Which solvable potential comes closest to the Morse potential?

In the continuum in three dimensions, H = −∇² + V(r) (ħ = 1, mass ½), with V(r) = 20(2e^(−2r) − 2e^(−r)). With n radial nodes, bound the levels (n = 0, ℓ = 3) and (n = 1, ℓ = 2) by pointwise comparison with solvable potentials. Errors, in brackets, are relative to the binding energy.

Bounds are rounded outwards (lower ones down, upper ones up). Errors and the gap come from the printed numbers.

Let U be V plus the centrifugal term. If U − W ≥ c everywhere, min–max puts each level above c plus W's level, and U − W ≤ c puts it below. Each c is proved in interval arithmetic, for rounded parameters. Only some of the forms tried are listed. On each side the last is the best, leaving aside any that barely improves on a simpler one. Errors are measured from the middle of the node count's interval.

For n = 0, ℓ = 3, U = 20(2e^(−2r) − 2e^(−r)) + 12/r², and a validated node count gives −0.44345 < E < −0.44344.
- The Morse form, W = α²b²(e^(−2α(r − s)) − 2e^(−α(r − s))), has the level −α²(b − n − ½)² if b > n + ½, on the whole line, which only lowers it. With α = 1.3, s = 1.72 and b = 1.05: W = 1.863225[e^(−2.6(r − 1.72)) − 2e^(−1.3(r − 1.72))] and U − W ≥ −0.0001, tightest at r ≈ 2.2 and ∞. Adding −(1.3·0.55)² ≈ −0.5112 gives E ≥ −0.512 (15%).
- The Kratzer form, W = s(s − 1)/r² − b/r, has the level −b²/(2n + 2s)². With s = 5.41 and b = 27: W = 23.8581/r² − 27/r and U − W ≤ 5.8918, tightest at r ≈ 2.4. Adding −(27/10.82)² ≈ −6.2269 gives E ≤ −0.335 (24%).
- The Pöschl–Teller form, W = α²s(s − 1)/sinh²(αr) − α²b(b + 1) sech²(αr), has the level −α²(b − s − 2n)² if b > s + 2n. With α = 0.58, s = 4.13 and b = 5.65: W = 4.34860916/sinh²(0.58r) − 12.639389 sech²(0.58r) and U − W ≤ 0.34053, tightest at r ≈ 3.6. Adding −(0.58·1.52)² ≈ −0.77722 gives E ≤ −0.4366 (1.5%).
The gap is 17%. This is how far the two best curves lie from U:
r | 1.2 | 1.7 | 2.4 | 3.3 | 4.6
probability inside r | 2% | 15% | 50% | 84% | 98%
Morse, below | 0.039 | 0.042 | 0.005 | 0.128 | 0.256
Pöschl–Teller, above | 0.023 | 0.006 | 0.007 | 0.001 | 0.015

For n = 1, ℓ = 2, U = 20(2e^(−2r) − 2e^(−r)) + 6/r², and a validated node count gives −0.06140 < E < −0.06139.
- Morse, with α = 1.2, s = 1.35 and b = 1.82: W = 4.769856[e^(−2.4(r − 1.35)) − 2e^(−1.2(r − 1.35))] and U − W ≥ 0, tightest at r ≈ 3.1 and ∞. Adding −(1.2·0.32)² ≈ −0.14746 gives E ≥ −0.1475 (140%).
- Pöschl–Teller, with α = 0.56, s = 3.15 and b = 5.9: W = 2.123856/sinh²(0.56r) − 12.766656 sech²(0.56r) and U − W ≤ 0.12835, tightest at r ≈ 2.0 and 4.8. Adding −(0.56·0.75)² ≈ −0.17640 gives E ≤ −0.0480 (22%).

By these comparisons, the step from (n = 0, ℓ = 3) up to (n = 1, ℓ = 2) is between 0.28 and 0.47, which proves their order.